Building the Kantorovich potential of three electrons on 8 sites of a square lattice

A finite lattice model has three electrons, at most one per site. The sites are A (1,0), B (2,0), C (3,0), D (0,1), E (1,1), F (2,1), G (3,1), H (4,1):

    A B C
  D E F G H

The gate-screened pair energy 200(1/r − 1/√(r² + 9)) is rounded to w = 137, 81, 45, 36, 20, 17, 10 at squared distances r² = 1, 2, 4, 5, 9, 10, 16. The mean occupations are ρ = A 0.3, B 0.4, C 0.5, D 0.2, E 0.5, F 0.4, G 0.3, H 0.4. A plan is a mixture of configurations (lists of occupied sites) with these means, and V is the least mean repulsion of any plan. No quantum state with these occupations has less.

The pair energies are
    B   C  D   E   F   G   H
A 137  45 81 137  81  36  17
B     137 36  81 137  81  36
C         17  36  81 137  81
D            137  45  20  10
E                137  45  20
F                    137  45
G                        137

Given any potential u on the sites, call a configuration's repulsion minus its sum of u its net energy. If c is the lowest of the 56 net energies, averaging gives V ≥ c + Σ u_i ρ_i. Start from the Hartree potential Σ_{j≠i} w_ij ρ_j, rounded: u = A 212, B 251, C 196, D 144, E 195, F 256, G 248, H 131. The lowest is BDG, with c = 137 − 251 − 144 − 248 = −506, so V ≥ −506 + 617.5 = 111.5.

If every lowest configuration has at most k electrons in a set S, but ρ(S) > k, raising u on S by δ gains δ(ρ(S) − k), until a fuller configuration ties. Each step scans many sets for an S with a large gain. It lists the configurations that are lowest, then one that ties with them soonest and its present net energy.
1. S = CH has ρ = 0.9 but gets none from BDG. ACF has 1 there, at 207 − 212 − 196 − 256 = −457, so δ = 49. Now u = (212, 251, 245, 144, 195, 256, 248, 180), c = −506, V ≥ 155.6.
2. S = E has ρ = 0.5 but gets none from ACF, BDG. BEH has 1 there, at 137 − 251 − 195 − 180 = −489, so δ = 17. Now u = (212, 251, 245, 144, 212, 256, 248, 180), c = −506, V ≥ 164.1.
3. S = CGH has ρ = 1.2 but gets 1 from ACF, BDG, BEH. CEH has 2 there, at 137 − 245 − 212 − 180 = −500, so δ = 6. Now u = (212, 251, 251, 144, 212, 256, 254, 186), c = −512, V ≥ 165.3.
4. S = EFG has ρ = 1.2 but gets 1 from ACF, BDG, BEH, CEH. BEG has 2 there, at 207 − 251 − 212 − 254 = −510, so δ = 2. Now u = (212, 251, 251, 144, 214, 258, 256, 186), c = −514, V ≥ 165.7.
5. S = DEF has ρ = 1.1 but gets 1 from ACF, BDG, BEG, BEH, CEH. CDF has 2 there, at 143 − 251 − 144 − 258 = −510, so δ = 4. Now u = (212, 251, 251, 148, 218, 262, 256, 186), c = −518, V ≥ 166.1.
6. S = FGH has ρ = 1.1 but gets 1 from ACF, BDG, BEG, BEH, CDF, CEH. AFH has 2 there, at 143 − 212 − 262 − 186 = −517, so δ = 1. Now u = (212, 251, 251, 148, 218, 263, 257, 187), c = −519, V ≥ 166.2.

The lowest configurations can now be mixed into ρ, and such a plan attains the bound:
probability | configuration | repulsion | sum of u
0.2 | ACF | 45 + 81 + 81 = 207 | 726
0.2 | BEG | 81 + 81 + 45 = 207 | 726
0.2 | CEH | 36 + 81 + 20 = 137 | 656
0.1 | AFH | 81 + 17 + 45 = 143 | 662
0.1 | BDG | 36 + 81 + 20 = 137 | 656
0.1 | BEH | 81 + 36 + 20 = 137 | 656
0.1 | CDF | 17 + 81 + 45 = 143 | 662
Hence V = 0.2·207 + 0.2·207 + 0.2·137 + 0.1·143 + 0.1·137 + 0.1·137 + 0.1·143 = 166.2, which is 142.46 below the mean field, Σ_{i<j} w_ij ρ_i ρ_j = 308.66. Relative to that 142.46, the gap was 38% initially, 7.4% after step 1, 0.63% after step 3 and 0.070% after step 5.